A two-dimensional acceptor with heavy–light hole mixing

In effective atomic units H = ½p² + 0.1[(p_x² − p_y²)σ_x + 2p_xp_yσ_y] − 1/r, with Pauli matrices σ for the two hole subbands. Enclose E, the lowest level with F_z = L_z + σ_z = 1, in the 2D continuum.

Bounds are rounded outwards (lower ones down, upper ones up), and each ε up to which W ≥ 0 is proved is rounded down. Gaps and percentages come from the printed numbers.

The bands' inverse masses are 0.8 and 1.2. The kinetic energy is ½p·Gp for a 4×4 matrix G, whose symmetric choice has eigenvalues 0.6, 1 (×2) and 1.4. The momenta commute, so 0.2iε_abσ_z can be added to G_ab for free, which makes them 0.8 (×3) and 1.6.

The kinetic energy is at least 0.4p², and the sector's lowest Coulomb level has n = 1/2, so E ≥ −1/(2·0.8·0.5²) ≥ −2.500. From above, the trial function e^(−λr) with n, m, spin = 1/2, 0, ↑ has ⟨H⟩ = 0.5λ² − 2λ, and λ = 2 gives E ≤ −2.

To prove E ≥ ε, show that H − ε has no negative eigenvalue. For a share t of the kinetic energy, write H − ε = [t(p² + λ²)/2 − 1/r] + W. The bracket is diagonal in the Sturmians, which are Coulomb functions with the common exponent λ and ⟨1/r⟩ = 1. Its entries are tλn − 1, with n = radial nodes + |m| + ½, so only the first few are negative. W is a sum of squares ‖Xψ‖². Projecting each Xψ on a few Sturmians can only lower it, and leaves a finite matrix (Bazley–Fox).

Take t = 0.79, λ = 2.35 and ε = −2.182, so that W = ½p·(G − 0.79)p + 0.0006125. Drop the last term, which is positive. Let c₁ to c₁₀ be ψ's coefficients on (n, m, spin) = (1/2, 0, ↑), (3/2, 0, ↑), (5/2, 0, ↑), (5/2, 2, ↓), (7/2, 0, ↑), (7/2, 2, ↓), (9/2, 0, ↑), (9/2, 2, ↓), (11/2, 0, ↑), (11/2, 2, ↓). The bracket is nonnegative on all others, and on these it gives
  −0.07175c₁² + 1.78475c₂² + 3.64125c₃² + 3.64125c₄² + 5.49775c₅² + 5.49775c₆² + 7.35425c₇² + 7.35425c₈² + 9.21075c₉² + 9.21075c₁₀².
Projected on n ≤ 9/2, the term in p·(G − t)p adds
  0.1152(c₁ + (6/7)c₂ − (5/14)c₃ − 2.083c₄ − (1/2)c₅ − (5√30/21)c₆ − (9/14)c₇ − (15√10/49)c₈ − (5/14)c₉ − 0.4929c₁₀)²
  + 0.2115(c₂ + (3/4)c₃ + (5√6/42)c₄ − (7/12)c₅ − (5√30/18)c₆ − (3/4)c₇ − (5√10/14)c₈ − (5/12)c₉ − 0.5751c₁₀)²
  + 0.2776(c₃ + (10√6/63)c₄ + (5/9)c₅ + 0.2898c₆ − c₇ − (10√10/21)c₈ − (5/9)c₉ − 0.7667c₁₀)²
  + 0.05683(c₄ + 0.4224c₆ − 0.06435c₈ − 0.03277c₁₀)²
  + 0.2742(c₅ + (2√30/21)c₆ − c₉ − (2√210/21)c₁₀)²
  + 0.06501(c₆ + 0.4589c₈ − 0.07756c₁₀)²
  + 0.06381(c₈ + (√21/7)c₁₀)²
  + 0.03413(c₁₀)².
The sum has the diagonal 0.0435, 2.08, 4.05, 4.26, 5.96, 6.36, 7.80, 8.44, 9.62, 10.1. Eliminating c₁₀ down to c₁ gives the pivots 10.1, 9.59, 8.40, 7.73, 6.33, 5.90, 4.24, 3.98, 2.02, 0.021. With no negative pivots, E ≥ −2.182.

Now every square is projected on n ≤ N + 1. The upper bound is Rayleigh–Ritz's on n ≤ N, with its own λ, and both are checked in interval arithmetic.
N | functions | λ | t | lower | upper | gap/binding | seconds, given λ
1/2 | 1 | 2.3 | 0.79 | −2.19 | −2.000 | 0.092 | 0.04
3/2 | 2 | 2.3 | 0.79 | −2.130 | −2.000 | 0.063 | 0.04
5/2 | 4 | 2.3 | 0.79 | −2.104 | −2.0584 | 0.022 | 0.04
9/2 | 8 | 2.3 | 0.78 | −2.086 | −2.0647 | 0.010 | 0.05
13/2 | 12 | 2.3 | 0.78 | −2.078 | −2.0659 | 0.0059 | 0.05
19/2 | 18 | 2.3 | 0.78 | −2.0728 | −2.06645 | 0.0031 | 0.05
27/2 | 26 | 2.3 | 0.78 | −2.0701 | −2.06664 | 0.0017 | 0.06
39/2 | 38 | 2.3 | 0.78 | −2.0685 | −2.06671 | 8.7e-4 | 0.06
55/2 | 54 | 2.3 | 0.78 | −2.06765 | −2.06673 | 4.5e-4 | 0.06
79/2 | 78 | 2.3 | 0.78 | −2.06721 | −2.06674 | 2.3e-4 | 0.09
111/2 | 110 | 2.3 | 0.78 | −2.06699 | −2.06674 | 1.2e-4 | 0.1
159/2 | 158 | 2.3 | 0.78 | −2.06687 | −2.06674 | 6.3e-5 | 0.3
The binding energy obeys 2.06674 ≤ −E ≤ 2.06687, and relative gaps use its lower end. The earlier lower bounds fall short of the best upper one by 21% (heaviest mass) and 5.6% (the worked projection).

At N = 159/2 and λ = 2.3, a small t leaves more Sturmians with tλn < 1, and a large t makes W ≥ 0 fail sooner:
t | 1/(tλ) | W ≥ 0 is proved up to ε = | lower
0.08 | 5.43 | −0.212 | −2.0732
0.2 | 2.17 | −0.529 | −2.0688
0.4 | 1.09 | −1.058 | −2.06749
0.78 | 0.557 | −2.064 | −2.06687

The best Ritz function's moments (uncertified), with the first trial's in brackets, are ⟨1/r⟩ ≈ 4.13 (4.00), ⟨r⟩ ≈ 0.487 (0.500), ⟨p²⟩ ≈ 4.41 (4.00) and ⟨σ_z⟩ ≈ 0.979 (1.00). The weights of abs(m) = 0 and 2 are 0.9894 and 0.0106.

Other levels, bounded the same way:
sector | level | lower | upper | level − E ≥ | ≤
F_z = 2 | 1 | −0.2316 | −0.2315 | 1.8351 | 1.8354
F_z = 3 | 1 | −0.0842 | −0.0841 | 1.9825 | 1.9828

Varying a factor on the mixing:
factor | binding at least | at most
0.3 | 2.0057 | 2.0060
0.6 | 2.0234 | 2.0236
0.9 | 2.0536 | 2.0538
1 | 2.0667 | 2.0669